Certifying the spin gap of 1,4-naphthoquinodimethane in the Hubbard model

The molecule is C₁₂H₁₀, with the SMILES C=C1C=CC(=C)C2=CC=CC=C12. Its 12 carbons, numbered in that order, have one π orbital each, and the 13 bonds are 1–2–3–4–5–6, 7–8–9–10–11–12, 2–12, 5–7 and 7–12. The Hamiltonian is H = −t Σ hᵢⱼ + U Σ nᵢ↑nᵢ↓, where hᵢⱼ = Σσ (c†ᵢσ cⱼσ + h.c.) hops along a bond. Here t = 1 and U = 1, so energies are in units of t.

For 12 π electrons in this finite lattice model, E(S) is the lowest energy with total spin S. Which spin lies lowest, and by how much?

Bounds are rounded outwards (lower ones down, upper ones up). Gaps and percentages come from the rounded numbers.

The Hückel levels are ±2.3928, ±1.6977, ±1.5869, ±1, ±0.8631 and ±0.3595, so 12 free electrons close a shell below a gap of 0.7190. Atom by atom, the frontier orbitals are (0.55, 0.20, −0.31, −0.31, 0.20, 0.55, −0.17, −0.09, 0.14, 0.14, −0.09, −0.17) at −0.3595 and (0.55, −0.20, −0.31, 0.31, 0.20, −0.55, 0.17, −0.09, −0.14, 0.14, 0.09, −0.17) at 0.3595. Atoms 1, 3, 5, 8, 10 and 12 form one sublattice, against six in the other, so Lieb's theorem gives S = 0, but not the size of the gap. The table has the first four of the seven possible spins.

S | multiplets | free electrons | E(S) ≤ (Lanczos vector)
0 | 226,512 | −15.80 | −13.029
1 | 382,239 | −15.08 | −12.487
2 | 196,625 | −13.35 | −11.031
3 | 44,044 | −11.35 | −9.328

The trial states suggest Δ = E(1) − E(0) ≈ 0.542, but a positive lower bound on Δ needs a lower bound on E(1) above −13.029. We minimize ⟨H⟩ over moments for which ⟨A†B⟩ is a positive semidefinite matrix, and verify the dual solution in interval arithmetic. The sector enters as ⟨A†Z⟩ = 0 for Z = Σnᵢ − 12 and the total Sᶻ − S and S⁺, which annihilate a multiplet's top state. Moments are averaged over particle–hole conjugation and the symmetry (1↔6, 2↔5, 3↔4, 7↔12, 8↔11, 9↔10). Rung 0 draws A and B from 1, cᵢσ, nᵢ, nᵢ↑nᵢ↓, cᵢ↑cᵢ↓ and the spins Sᵢ, and each later rung adds a family, all together with adjoints, spin-rotated images and i ↔ j.

rung | added | moments | seconds | E(0) ≥ | E(1) ≥ | Δ ≥ | Δ ≤
0 | – | 171 and 294 | 0.1 | −15.800 | −15.081 | −2.052 | 3.313
1 | nᵢ↓cᵢ↑ on the 12 atoms | 222 and 396 | 0.2 | −13.191 | −12.665 | 0.364 | 0.704
2 | Sᶻᵢcⱼ↑ + S⁻ᵢcⱼ↓ on the 13 bonds | 426 and 826 | 1.2 | −13.104 | −12.577 | 0.452 | 0.617
3 | Sᶻᵢcₖ↑ + S⁻ᵢcₖ↓ on the 18 pairs i, k two bonds apart | 954 and 1918 | 7.5 | −13.070 | −12.550 | 0.479 | 0.583
4 | c†ⱼ↓cᵢ↑cᵢ↓ on the 13 bonds | 1437 and 2936 | 24 | −13.067 | −12.542 | 0.487 | 0.580
5 | c†ᵢσ cⱼσ′ and cᵢσ cⱼσ′ on the 13 bonds | 1688 and 3456 | 32 | −13.061 | −12.530 | 0.499 | 0.574

Rung 1 is the first to prove Δ > 0, and the last bracket is 14% as wide as the expected gap. For the other spins, rung 1 without the condition on S⁺ gives E(S) ≥ −11.319 for all S ≥ 2. So the ground state is a singlet, and these bounds put every other spin at least 0.499 higher. The differences of each rung's two lower bounds, 0.526, 0.527, 0.520, 0.525 and 0.531 from rung 1 on, are only estimates. At rung 3, a rotation-invariant mixture with only ⟨S²⟩ ≥ 2 has 954 moments and gives E(1) ≥ −13.069, a loss of 0.519. Keeping Sᶻ = 1 but dropping the condition on S⁺ gives −12.550, with no loss at these digits.

Some uncertified moments at rung 5, beside the symmetry-averaged trial states', are:

moment | S = 0, optimum | S = 0, trial | S = 1, optimum | S = 1, trial
⟨Sᶻ₁⟩ | 0.000 | 0.000 | 0.333 | 0.344
⟨Sᶻ₂⟩ | 0.000 | 0.000 | 0.020 | 0.019
⟨Sᶻ₃⟩ | 0.000 | 0.000 | 0.093 | 0.095
⟨Sᶻ₇⟩ | 0.000 | 0.000 | 0.028 | 0.026
⟨Sᶻ₈⟩ | 0.000 | 0.000 | 0.008 | 0.003
⟨Sᶻ₉⟩ | 0.000 | 0.000 | 0.018 | 0.014
⟨h₁₂⟩ | 1.519 | 1.538 | 1.059 | 1.044
⟨h₂₃⟩ | 0.912 | 0.903 | 1.184 | 1.202
⟨h₂,₁₂⟩ | 0.794 | 0.782 | 0.935 | 0.933
⟨h₃₄⟩ | 1.578 | 1.586 | 1.198 | 1.188
⟨h₇₈⟩ | 1.214 | 1.218 | 1.147 | 1.147
⟨h₇,₁₂⟩ | 1.135 | 1.143 | 1.036 | 1.046
⟨h₈₉⟩ | 1.338 | 1.342 | 1.381 | 1.398
⟨h₉,₁₀⟩ | 1.275 | 1.278 | 1.207 | 1.205
electrons per orbital at −0.8631 | 1.976 | 1.981 | 1.959 | 1.977
electrons per orbital at −0.3595 | 1.921 | 1.941 | 1.030 | 1.002
electrons per orbital at 0.3595 | 0.079 | 0.059 | 0.970 | 0.998
electrons per orbital at 0.8631 | 0.024 | 0.019 | 0.041 | 0.023

For other values of U the first rungs give these lower bounds on Δ.

U | E(0) ≤ | E(1) ≤ | difference | rung 1 | rung 2 | rung 3
2 | −10.712 | −10.283 | 0.429 | −0.088 | 0.185 | 0.246
4 | −7.356 | −7.048 | 0.308 | −0.773 | −0.220 | −0.071
8 | −4.164 | −3.984 | 0.180 | −1.005 | −0.395 | −0.166
16 | −2.162 | −2.070 | 0.092 | −0.687 | −0.263 | −0.080